Zero-point energy of ²⁰⁹Bi⁷⁹Br from local energies

The ³Σ⁻ state of ²⁰⁹Bi⁷⁹Br, not rotating and with electron spin ignored, is modelled in cm⁻¹ on the whole line by

H = −0.4973 d²/dx² + V, V = 25010y² − 500y³ + 1300y⁴, y = 1 − e⁻ˣ < 1.

Here x = 1.3(r − 2.612) for a bond length r in Å, and the reduced mass 57.285 u gives the kinetic coefficient K = 0.4973. V was fitted to CCSD(T)/def2-TZVPP energies from 2.39 to 2.93 Å (rms error 0.6 cm⁻¹ about its unrounded minimum) and made to keep a single well outside that range; the rounded numbers define H.

Enclose the lowest eigenvalue E₀, and test the spectroscopic formulas for ²⁰⁹Bi⁷⁹Br against it. All claims are about this model, not about experiment.

Bounds, including any figure marked "at least", are rounded outwards (lower ones down, upper ones up). Slacks and percentages come from the printed numbers.

Expanding, V = 25010(x² − 1.02x³ + 0.6653x⁴ + …). Perturbation theory then gives levels Y₀₀ + ωₑ(v + ½) − ωₑxₑ(v + ½)², with ωₑ = 2√(0.4973·25010) = 223.0468381, ωₑxₑ = 0.4738118 and Dunham's constant Y₀₀ = 0.0108927.

A Morse curve D(y − η)² has levels (2v + 1)√(KD)(1 − η) − K(v + ½)². With D = 24961.9 and η = 0, V minus that curve is about 48.1y² − 500y³ + 1300y⁴, which is at least 0 (lowest at y = 0.000). So

E₀ ≥ √(0.4973·24961.9) − 0.4973/4 ≥ 111.29.

For A = d/dx + W(y), H = K A†A + U with U = V − KW² + K(1 − y)dW/dy, so E₀ ≥ min U. A linear W repeats the Morse comparison. A term wy² in W would cancel the −500y³ at w ≈ −2.24, and keeps U bounded below for |w| < √(1300/0.4973) = 51.1. Take

W = −0.51 + 224.29y − 2.24y²,
U ≈ 111.4101 + 0.002884y − 6.084y² − 0.3034y³ + 1298y⁴.

U has minima 111.4028 at y = −0.048 and 111.4030 at y = 0.048, so E₀ ≥ 111.402. That removes 89% of the Morse bound's slack. It is still 0.014 under the best upper bound below, 111.4158195. In an uncertified grid solution the discarded K⟨A†A⟩ accounts for under 10⁻⁵ cm⁻¹, and the rest is the mean of U above the bound.

From above, take φ = exp(−223.78x − 224.3e⁻ˣ). Integrating by parts, 448.6⟨yⁿ⁺¹⟩ = (1.04 − n)⟨yⁿ⟩ + n⟨yⁿ⁻¹⟩, so ⟨y⟩ = 0.002318, ⟨y²⟩ = 0.00222936409, ⟨y³⟩ = 5.5650×10⁻⁶ and ⟨y⁴⟩ = 1.48845×10⁻⁵. The kinetic energy is 0.4973·223.78/2, and

E₀ ≤ ⟨H⟩ ≈ 55.6428970 + 55.7563960 − 0.0027825 + 0.0193498, at most 111.415861.

The local energy Hφ/φ ≈ 111.41 + 4.462y − 9.407y² − 500y³ + 1300y⁴ has variance σ² = 0.022955. Also V ≥ 24970y² − 0.4, which puts E₁ above 332.7. Temple's inequality, E₀ ≥ ⟨H⟩ − σ²/(E₁ − ⟨H⟩), then lowers ⟨H⟩ by 0.022955/(332.7 − 111.415861) ≈ 0.0001037, to E₀ ≥ 111.415756.

Now multiply φ by a polynomial F(y). Any positive ψ gives Barta's bound E₀ ≥ min Hψ/ψ, which is the factorization with W = −ψ′/ψ; a linear program chooses F for it. Temple's bound uses the F of lowest energy (Ritz's). Each slack is the distance below 111.4158195, relative to the anharmonic shift |E₀ − ωₑ/2| = 0.108.

degree ≤ | Barta | slack | Temple | slack | Ritz (upper) | time
0 | 108.91 | 2320% | 111.415756 | 0.059% | 111.415861 | 300 ms
2 | 111.26 | 144% | 111.415762 | 0.053% | 111.415846 | 400 ms
4 | 111.404 | 11% | 111.4158194 | 9.3×10⁻⁵% | 111.4158195 | 500 ms
6 | 111.415772 | 0.044% | 111.4158194 | 9.3×10⁻⁵% | 111.4158195 | 800 ms
8 | 111.4158174 | 0.0019% | 111.4158194 | 9.3×10⁻⁵% | 111.4158195 | 1.4 s

Barta's certificate for degree ≤ 4 is F = 1 − 0.01y + 0.75y³ + 0.33y⁴. Its local energy dips to 111.4050 at y = −0.047 and 111.4049 at y = 0.046, while φ has an rms width of 0.047 in y. Sturm's theorem shows that neither F nor (H − 111.404)(Fφ)/φ has a root with y ≤ 1.

Barta's bound passes Temple's for φ alone at degree 6. For ²⁰⁹Bi⁷⁹Br the best enclosure is 111.4158194 ≤ E₀ ≤ 111.4158195 cm⁻¹. Hence ωₑ/2 = 111.523 is too high by at least 0.10, ωₑ/2 − ωₑxₑ/4 = 111.4050 is too low by at least 0.010 and ωₑ/2 − ωₑxₑ/4 + Y₀₀ = 111.4158588 is too high by at least 3.9×10⁻⁵.

Gaps and ratios use the printed bounds unless stated. Intermediate decimals and uncertified values are each rounded from full precision, but the tested formulas use the printed constants. The final lower bound is the table's at degree 4, and the worked certificates are lower rungs.